A two-dimensional donor in a disc with a harmonic potential: local-energy bounds

In effective atomic units, H = −½∇² − 2/r + ½r² acts in the 2D continuum region r < 1.5, with ψ = 0 at r = 1.5. States go as e^(imφ). Bound E, the lowest level with m = 0, from both sides. Levels are counted within that sector.

Bounds are rounded outwards (lower ones down, upper ones up). Gaps and shortfalls come from the printed numbers.

The term ½r² is at least 0. Removing the wall at r = 1.5 lowers every level, to the Coulomb level n = 1/2, so E ≥ −2²/(2·0.5²) = −8.000.

Put r = 1.5x and write the radial function as f(x). On 0 < x < 1,
  Hf = [−16x f″ − 16f′ − (96 − 81x³)f]/(72x).
The boundary condition is f(1) = 0. If f > 0 inside, E lies between the extremes of the local energy e = Hf/f (Barta). For e to stay finite, f needs f′(0) = −6f(0) (the cusp) and f″(1) = −f′(1).

For f = a₀ + a₁x + a₂x² + a₃x³ that means 6a₀ + a₁ = 0, a₀ + a₁ + a₂ + a₃ = 0 and a₁ + 4a₂ + 9a₃ = 0, so f = 5 − 30x + 39x² − 14x³ = (1 − x)(5 − 25x + 14x²). It has a zero between 0 and 1/2, since f(1/2) = −2, and gives no bound.

Degree 8 allows:
  f = (1 − x)(83 − 415x + 1038x² − 1628x³ + 1678x⁴ − 1104x⁵ + 420x⁶ − 70x⁷) = 83 − 498x + 1453x² − 2666x³ + 3306x⁴ − 2782x⁵ + 1524x⁶ − 490x⁷ + 70x⁸,
  f′ = −498 + 2906x − 7998x² + 13224x³ − 13910x⁴ + 9144x⁵ − 3430x⁶ + 560x⁷,
  f″ = 2906 − 15996x + 39672x² − 55640x³ + 45720x⁴ − 20580x⁵ + 3920x⁶,
  72x·Hf = −45184x + 244416x² − 583677x³ + 755086x⁴ − 493059x⁵ + 21910x⁶ + 243146x⁷ − 232062x⁸ + 123444x⁹ − 39690x¹⁰ + 5670x¹¹,
  e = (−45184 + 199232x − 384445x² + 370641x³ − 122418x⁴ − 100508x⁵ + 142638x⁶ − 89424x⁷ + 34020x⁸ − 5670x⁹)/(5976 − 29880x + 74736x² − 117216x³ + 120816x⁴ − 79488x⁵ + 30240x⁶ − 5040x⁷).
Expand both polynomials in x^j(1 − x)^(9 − j):
j | numerator | denominator | ratio
0 | −45184 | 5976 | −7.56
1 | −207424 | 23904 | −8.68
2 | −417213 | 50832 | −8.21
3 | −537434 | 71280 | −7.54
4 | −508109 | 66672 | −7.62
5 | −355502 | 43488 | −8.17
6 | −164793 | 20592 | −8.00
7 | −50596 | 6624 | −7.64
8 | −11105 | 1368 | −8.12
9 | −1118 | 144 | −7.76
The denominators are positive, so f has no other zero and e is a weighted mean of the ratios. Rows 1 and 3, rounded outwards, prove −8.68 ≤ E ≤ −7.53. Subdivision sharpens that to −8.11 ≤ E ≤ −7.56, with e least near x = 0.24.

The next level in the sector is Δ ≈ 9.53 higher. Polynomials fitted to flatten e about a numerical solution's energy, checked exactly, give:
degree | lower | upper | gap/Δ | seconds
5 | −14 | 2 | 1.7 | 0.008
7 | −8.23 | −7.41 | 0.086 | 0.01
9 | −7.967 | −7.933 | 0.0036 | 0.01
11 | −7.95255 | −7.95161 | 9.9e-5 | 0.02
14 | −7.9520942 | −7.9520915 | 2.8e-7 | 0.03

At E ≈ −7.952 the eigenfunction's series begins 1 − 6x + 17.9x² − 35.8x³ + 53.9x⁴ − 65.4x⁵, and f/83 begins 1 − 6x + 17.5x² − 32.1x³ + 39.8x⁴ − 33.5x⁵. The printed f of degree 8 has ⟨r⟩ ≈ 0.2455, against 0.2469 for the eigenfunction (both uncertified). Its bounds are 0.058 Δ apart, while its mean energy is only 5.4e-5 Δ above E (from unrounded values). The comparison bound falls short of the best upper bound by 0.0050 Δ (free atom).

Local-energy bounds on the lowest level at four values of m:
m | lower | upper
0 | −7.9521 | −7.9520
1 | 0.6245 | 0.6246
2 | 3.9396 | 3.9397
3 | 7.4376 | 7.4377
So E lies below every level of m = 1, 2 and 3.